Glauber dynamics of a lattice gas on the stack of honeycomb layers

Every site of the stack of honeycomb layers (each site has 3 in-plane bonds and 2 interlayer bonds) has a particle (●) or none (○). A configuration's weight has a factor 3/2 per in-plane bond with both ends occupied, 1/3 per interlayer bond with both ends occupied and 1/3 per particle. At rate 1 each site is redrawn given the rest. Bound the generator's least nonzero decay rate Δ, for all large periodic systems whose sides are multiples of 6 cells.

All bounds and ranges are rounded outwards (lower limits down, upper ones up). The percentage width comes from the printed bounds.

Dobrushin's bound. A one-site difference between two coupled copies heals at rate 1. It spreads to a neighbour no faster than its influence, the total variation by which it changes that neighbour's law. So Δ ≥ 1 − Σ influence. Throughout, outside neighbours are treated as independent, even if shared or adjacent, which only adds cases. A site's law, as one neighbour (the partner) changes, with one row for each value of its odds:
other neighbours | odds ●:○ without the partner | P(●) if the partner is ●, ○ | influence
in-plane bond (largest only):
in-plane ●●, interlayer ●● | 1:12 | 1/9, 1/13 | 4/117
in-plane ●●, interlayer ●○ | 1:4 | 3/11, 1/5 | 4/55
in-plane ●●, interlayer ○○ | 3:4 | 9/17, 3/7 | 12/119
in-plane ●○, interlayer ●● | 1:18 | 1/13, 1/19 | 6/247
in-plane ●○, interlayer ●○ | 1:6 | 1/5, 1/7 | 2/35
in-plane ●○, interlayer ○○ | 1:2 | 3/7, 1/3 | 2/21
in-plane ○○, interlayer ●○ | 1:9 | 1/7, 1/10 | 3/70
in-plane ○○, interlayer ○○ | 1:3 | 1/3, 1/4 | 1/12
interlayer bond:
in-plane ●●●, interlayer ● | 3:8 | 1/9, 3/11 | 16/99
in-plane ●●●, interlayer ○ | 9:8 | 3/11, 9/17 | 48/187
in-plane ●●○, interlayer ● | 1:4 | 1/13, 1/5 | 8/65
in-plane ●●○, interlayer ○ | 3:4 | 1/5, 3/7 | 8/35
in-plane ●○○, interlayer ● | 1:6 | 1/19, 1/7 | 12/133
in-plane ●○○, interlayer ○ | 1:2 | 1/7, 1/3 | 4/21
in-plane ○○○, interlayer ● | 1:9 | 1/28, 1/10 | 9/140
in-plane ○○○, interlayer ○ | 1:3 | 1/10, 1/4 | 3/20
Here 1 − (3·12/119 + 2·48/187) gives Δ ≥ 0.184.

Pairs. Minus the generator is a sum H of projectors hₓ = 1 − (conditional average over site x), which commute unless adjacent, so H² ≥ H + Σ{h,h′} over bonds. Also {h,h′} ≥ −c(h + h′), with c the two sites' maximal correlation given the rest. The largest distinct values:
bond | their odds without each other | joint weights | c²
in-plane | 3:4, 3:4 | [[27,24], [24,32]] | 288²/(51·56·51·56) = 144/14161
interlayer | 9:8, 9:8 | [[27,72], [72,64]] | 3456²/(99·136·99·136) = 2304/34969
So the largest c on each bond equals the largest influence, and this gains nothing on Dobrushin.

The coefficient of h may depend on the other sites, which h leaves alone. An exact check shows {h,h′} + ah + a′h′ ≥ 0 with these a, listed by the site's odds without its partner, for partner ●, ○:
interlayer bond: 3:8 → 0.28, 0.15; 9:8 → 0.37, 0.2; 1:4 → 0.32, 0.11; 3:4 → 0.36, 0.19; 1:6 → 0.25, 0.09; 1:9 → 0.19, 0.06; 1:2 → 0.39, 0.15; 1:3 → 0.34, 0.13
in-plane bond: 1:12 → 0.02, 0.04; 3:4 → 0.07, 0.15; 1:18 → −0.03, 0.08; 1:27 → −0.04, 0.08; 1:4 → 0.03, 0.09; 1:6 → 0.03, 0.07; 1:9 → 0, 0.07; 1:2 → 0.04, 0.14; 1:3 → 0.03, 0.12
Over its bonds, a site's a add up, for example, to 0.15 + 0.37 + 3·0.03 = 0.61 amid in-plane ●●●, interlayer ●○; 0.11 + 0.36 + 0.09 + 2·0.03 = 0.62 amid in-plane ●●○, interlayer ●○; 2·0.19 + 0.15 + 2·0.04 = 0.61 amid in-plane ●●○, interlayer ○○; 0.09 + 0.39 + 2·0.07 + 0 = 0.62 amid in-plane ●○○, interlayer ●○; 2·0.15 + 2·0.14 + 0.03 = 0.61 amid in-plane ●○○, interlayer ○○; 0.06 + 0.34 + 3·0.07 = 0.61 amid in-plane ○○○, interlayer ●○; 2·0.13 + 3·0.12 = 0.62 amid in-plane ○○○, interlayer ○○. The largest possible sum is 0.62, so Δ ≥ 0.38.

Clusters. A semidefinite program shares the products in H² among the bonds and the connected sets of k sites, so that each set's Σb{h,h′} + Σah is ≥ 0 for every boundary. Then Δ ≥ 1 − Σa, summed over the sets that contain a site.
k | shapes | boundary cases | Δ ≥ (each a constant) | Δ ≥ (each a depends on the neighbours) | unknowns in the latter | seconds
2 | 2 | 81 | 0.184 | 0.406 | 34 | 0.06
3 | 3 | 927 | 0.242 | 0.428 | 163 | 2
Without the positive products of non-neighbours, k = 3 gives 0.412.

Upper bound. Δ ≤ ⟨H²⟩/⟨H⟩ for any test function. Take Σεₓuₓ, with u = 1, 0 on ●, ○ and ε changing sign across interlayer bonds only. With dₓ = hₓuₓ, the ratio is 1 + 2Σ_bonds Re(ε*ε′)⟨dd′⟩/Σ_sites |ε|²⟨d²⟩. Each average lies between its extremes over all boundary conditions of a surrounding patch:
patch | ⟨d²⟩ | ⟨dd′⟩ in-plane | ⟨dd′⟩ interlayer | Δ ≤
10 sites (0.02 s) | 0.13 to 0.211 | −0.0183 to −0.0062 | 0.0158 to 0.0343 | 0.763
14 sites (0.03 s) | 0.142 to 0.207 | −0.0181 to −0.0077 | 0.0196 to 0.0338 | 0.700
20 sites (0.7 s) | 0.145 to 0.188 | −0.0175 to −0.0094 | 0.0218 to 0.0327 | 0.619
Per cell, the last is 1 + (−6·0.0094 − 4·0.0218)/(2·0.188). So 0.428 ≤ Δ ≤ 0.619, a width of 31% of the upper bound.